From DQG towards DQG+T1+T2, one inequality at a time: fluorine azide (FNNN), (8e, 8o)

The model geometry is planar Cs, with these bond lengths in Å: N1–F 1.35; N1–N2 1.24; N2–N3 1.13. Angles: N1–N2–N3 180°, F–N1–N2 113°. H is the Coulomb Hamiltonian of 8 electrons in the 8 natural orbitals of a ¹A′ CASSCF/cc-pVDZ solution, with 11 inner orbitals (9 a′, 2 a″) kept full. This finite model is defined by its integrals in double precision, and its lower bounds say nothing about the continuum.

Orbitals (Cs labels; main atomic weights):
1 (a′): σ(N2–N3); N3 2p 50%, N2 2p 30%
2 (a′): σ(N1–F); F 2p 54%, N1 2p 32%
3 (a″): π(N2–N3); N3 2p 62%, N2 2p 28%
4 (a′): in-plane π(N2–N3); N2 2p 46%, N3 2p 42%
5 (a′): in-plane π*(N2–N3); N3 2p 52%, N2 2p 33%
6 (a″): π*(N–N); N2 2p 41%, N3 2p 36%
7 (a′): σ*(N1–F); N1 2p 46%, F 2p 25%
8 (a′): σ*(N2–N3); N3 2p 34%, N2 2s 31%, N3 2s 16%

The determinant Φ with occupations |22220000⟩ lies at −262.6114 hartree. E is H's lowest singlet eigenvalue, in millihartree (mEh) from there, and −E will be called the correlation energy. Starting from the DQG lower bound, how much does each short violated inequality of type T1 or T2 buy?

Energy bounds are rounded outwards (lower ones down, upper ones up). The gaps and percentages that follow come from the printed numbers.

⟨H⟩ is linear in the one- and two-electron density matrices (the moments), so its minimum under conditions that every state obeys is a lower bound, here certified in interval arithmetic. The minimizing moments are called the optimum. With annihilators a, occupations n = a†a and their total N, ⟨B†B⟩ ≥ 0 for any linear combination B of monomials aa (D), a†a† (Q) or a†a (G). For aaa (T1) or a†aa (T2), the three-electron terms cancel in ⟨B†B + BB†⟩ ≥ 0. The moments are spin-invariant, and obey the sum rules ⟨X(N − 8)⟩ = ⟨XS_z⟩ = 0 for X = 1 or a†a.

Full CI (924 ¹A′ functions) gives a state Ψ with the leading weights |22220000⟩ 0.914, |22111100⟩ 0.016, |22202000⟩ 0.014, |22020200⟩ 0.013, |20220020⟩ 0.0093, |12120101⟩ 0.0057 and occupations 1.980, 1.962, 1.945, 1.933, 0.069, 0.055, 0.036, 0.020. Ψ proves E ≤ −168.341 and is numerically exact, so a lower bound's gap to that is its own slack. DQG gives E ≥ −175.85, a gap of 4.5% of the correlation energy, and DQG+T1+T2 gives E ≥ −169.191 (0.50%, in 4.7 s). Each step below finds a few monomials that expose a violation in the last optimum, imposes the condition on all their combinations (a small block of its matrix), and minimizes again. Progress is given as a share of the way from DQG to DQG+T1+T2. Moments are uncertified, and those of the DQG optimum include the occupations 1.978, 1.960, 1.938, 1.926, 0.077, 0.061, 0.038, 0.022.

Step 1. The optimum violates T1 on orbitals 2 [σ(N1–F)], 5 [in-plane π*(N2–N3)] and 7 [σ*(N1–F)]. For B = a₇↑a₅↑a₂↑ (braces are anticommutators), {B†, B} = n₂↑n₅↑n₇↑ + (1−n₂↑)(1−n₅↑)(1−n₇↑) = 1 − n₂↑ − n₅↑ − n₇↑ + n₂↑n₅↑ + n₂↑n₇↑ + n₅↑n₇↑ has the mean 0.0002 in Ψ, but −0.0008 in that optimum. Then E ≥ −175.82, up by 0.03, and 0.5% of the way.

Step 2. The optimum violates T1 on orbitals 2 [σ(N1–F)], 4 [in-plane π(N2–N3)], 5 [in-plane π*(N2–N3)] and 7 [σ*(N1–F)]. Take B₁ = a₅↑a₄↓a₄↑ and B₂ = a₇↑a₄↑a₂↓.
rounded mean of | Ψ | after step 1
{B₁†, B₁} = n₄↑n₄↓n₅↑ + (1−n₄↑)(1−n₄↓)(1−n₅↑) = 1 − n₄↑ − n₄↓ − n₅↑ + n₄↑n₄↓ + n₄↑n₅↑ + n₄↓n₅↑ | 0.0055 | 0.0053
{B₂†, B₂} = n₂↓n₄↑n₇↑ + (1−n₂↓)(1−n₄↑)(1−n₇↑) | 0.0026 | 0.0001
{B₁†, B₂} = −[n₄↑ + (1−n₄↑)]a†₄↓a†₅↑a₇↑a₂↓ = −a†₄↓a†₅↑a₇↑a₂↓ | 0.0031 | 0.0025
In the last column the cross term's size exceeds the Cauchy–Schwarz limit √(0.0053×0.0001) = 0.0007. For B = B₁ − 2B₂, ⟨B†B + BB†⟩ = 0.0053 + 4×0.0001 − 4×0.0025 = −0.0043, against 0.0035 in Ψ. Then E ≥ −175.79, up by 0.03, and 0.9% of the way.

Step 3. The optimum violates T1 on orbitals 1 [σ(N2–N3)], 3 [π(N2–N3)], 6 [π*(N–N)] and 8 [σ*(N2–N3)]. Take B₁ = a₈↓a₆↑a₁↑ and B₂ = a₆↓a₆↑a₃↑.
rounded mean of | Ψ | after step 2
{B₁†, B₁} = n₁↑n₆↑n₈↓ + (1−n₁↑)(1−n₆↑)(1−n₈↓) = 1 − n₁↑ − n₆↑ − n₈↓ + n₁↑n₆↑ + n₁↑n₈↓ + n₆↑n₈↓ | 0.0075 | 0.0075
{B₂†, B₂} = n₃↑n₆↑n₆↓ + (1−n₃↑)(1−n₆↑)(1−n₆↓) | 0.0009 | 0.0000
{B₁†, B₂} = [n₆↑ + (1−n₆↑)]a†₁↑a†₈↓a₆↓a₃↑ = a†₁↑a†₈↓a₆↓a₃↑ | 0.0012 | 0.0023
In the last column B₂ has a mean square of about zero, which by Cauchy–Schwarz leaves no room for such a cross term. For B = B₁ − 3B₂, ⟨B†B + BB†⟩ = 0.0075 + 9×0.0000 − 6×0.0023 = −0.0063, against 0.0084 in Ψ. Then E ≥ −175.78, up by 0.01, and 1.1% of the way.

Step 4. The optimum violates T2 on orbitals 3 [π(N2–N3)], 4 [in-plane π(N2–N3)] and 6 [π*(N–N)]. For B = a†₄↓a₆↑a₃↑, {B†, B} = n₃↑(1−n₄↓)n₆↑ + (1−n₃↑)n₄↓(1−n₆↑) = n₄↓ − n₃↑n₄↓ + n₃↑n₆↑ − n₄↓n₆↑ has the mean 0.0011 in Ψ, but −0.0005 in that optimum. Then E ≥ −175.78, with no visible gain.

Step 5. The optimum violates T2 on orbitals 2 [σ(N1–F)], 4 [in-plane π(N2–N3)], 5 [in-plane π*(N2–N3)] and 7 [σ*(N1–F)]. Take B₁ = a†₂↓a₇↑a₄↑, B₂ = a†₄↓a₅↑a₂↑ and B₃ = a†₂↓a₇↑a₂↑, with {B₁†, B₂} = 0.
rounded mean of | Ψ | after step 4
{B₁†, B₁} = (1−n₂↓)n₄↑n₇↑ + n₂↓(1−n₄↑)(1−n₇↑) = n₂↓ − n₂↓n₄↑ − n₂↓n₇↑ + n₄↑n₇↑ | 0.0395 | 0.0400
{B₂†, B₂} = n₂↑(1−n₄↓)n₅↑ + (1−n₂↑)n₄↓(1−n₅↑) | 0.0291 | 0.0288
{B₃†, B₃} = n₂↑(1−n₂↓)n₇↑ + (1−n₂↑)n₂↓(1−n₇↑) | 0.0041 | 0.0035
{B₁†, B₃} = [(1−n₂↓)n₇↑ − n₂↓(1−n₇↑)]a†₄↑a₂↑ = −(n₂↓ − n₇↑)a†₄↑a₂↑ | 0.0101 | 0.0082
{B₂†, B₃} = −[n₂↑ + (1−n₂↑)]a†₂↓a†₅↑a₇↑a₄↓ = −a†₂↓a†₅↑a₇↑a₄↓ | 0.0058 | 0.0093
For B = B₁ + B₂ − 4B₃, the last column gives ⟨B†B + BB†⟩ = 0.0400 + 0.0288 + 16×0.0035 − 8×0.0082 − 8×0.0093 = −0.0152, against 0.0070 in Ψ. Then E ≥ −175.68, up by 0.10, and 2.6% of the way.

Step 6. The optimum violates T2 on orbitals 4 [in-plane π(N2–N3)], 5 [in-plane π*(N2–N3)] and 7 [σ*(N1–F)]. Take B₁ = a†₄↓a₇↑a₄↑ and B₂ = a†₇↓a₇↑a₅↑.
rounded mean of | Ψ | after step 5
{B₁†, B₁} = n₄↑(1−n₄↓)n₇↑ + (1−n₄↑)n₄↓(1−n₇↑) = n₄↓ − n₄↑n₄↓ + n₄↑n₇↑ − n₄↓n₇↑ | 0.0137 | 0.0135
{B₂†, B₂} = n₅↑n₇↑(1−n₇↓) + (1−n₅↑)(1−n₇↑)n₇↓ | 0.0014 | 0.0001
{B₁†, B₂} = [n₇↑ + (1−n₇↑)]a†₄↑a†₇↓a₅↑a₄↓ = a†₄↑a†₇↓a₅↑a₄↓ | −0.0032 | −0.0033
In the last column the cross term's size exceeds the Cauchy–Schwarz limit √(0.0135×0.0001) = 0.0012. For B = B₁ + 3B₂, ⟨B†B + BB†⟩ = 0.0135 + 9×0.0001 − 6×0.0033 = −0.0054, against 0.0071 in Ψ. Then E ≥ −175.67, up by 0.01, and 2.7% of the way.

Step 7. The optimum violates T1 on orbitals 3 [π(N2–N3)] and 6 [π*(N–N)]. For B = a₆↑a₃↓a₃↑, {B†, B} = n₃↑n₃↓n₆↑ + (1−n₃↑)(1−n₃↓)(1−n₆↑) = 1 − n₃↑ − n₃↓ − n₆↑ + n₃↑n₃↓ + n₃↑n₆↑ + n₃↓n₆↑ has the mean 0.0009 in Ψ, but −0.0005 in that optimum. Then E ≥ −175.66, up by 0.01, and 2.9% of the way.

Step 8. The optimum violates T1 on orbitals 3 [π(N2–N3)], 6 [π*(N–N)] and 8 [σ*(N2–N3)]. Take B₁ = a₈↓a₈↑a₆↑ and B₂ = a₆↑a₃↓a₃↑.
rounded mean of | Ψ | after step 7
{B₁†, B₁} = n₆↑n₈↑n₈↓ + (1−n₆↑)(1−n₈↑)(1−n₈↓) = 1 − n₆↑ − n₈↑ − n₈↓ + n₆↑n₈↑ + n₆↑n₈↓ + n₈↑n₈↓ | 0.9599 | 0.9582
{B₂†, B₂} = n₃↑n₃↓n₆↑ + (1−n₃↑)(1−n₃↓)(1−n₆↑) | 0.0009 | 0.0000
{B₁†, B₂} = [n₆↑ + (1−n₆↑)]a†₈↑a†₈↓a₃↓a₃↑ = a†₈↑a†₈↓a₃↓a₃↑ | −0.0141 | −0.0246
In the last column B₂ has a mean square of about zero, which by Cauchy–Schwarz leaves no room for such a cross term. For B = B₁ + 24B₂, ⟨B†B + BB†⟩ = 0.9582 + 576×0.0000 − 48×0.0246 = −0.2226, against 0.8015 in Ψ. Then E ≥ −175.65, up by 0.01, and 3.0% of the way.

Some later steps, taken in the same way:
step | type | the block's lowest eigenvalue | E ≥ | of the way | gap over −E
10 | T1 | −0.00055 | −175.62 | 3.5% | 4.3%
15 | T1 | −0.00040 | −175.55 | 4.5% | 4.3%
20 | T2 | −0.00094 | −175.46 | 5.9% | 4.2%
30 | T1 | −0.00025 | −175.31 | 8.1% | 4.1%
40 | T2 | −0.00013 | −175.26 | 8.9% | 4.1%

At step 10, withdrawing the block of step 1, 2, 3, 4, 5, 6, 7 or 8 would cost under 0.01, 0.01, 0.02, under 0.01, 0.12, 0.01, under 0.01 or 0.01 mEh. After step 40, the whole matrices still have an eigenvalue of −0.0038 in T1 and −0.0053 in T2.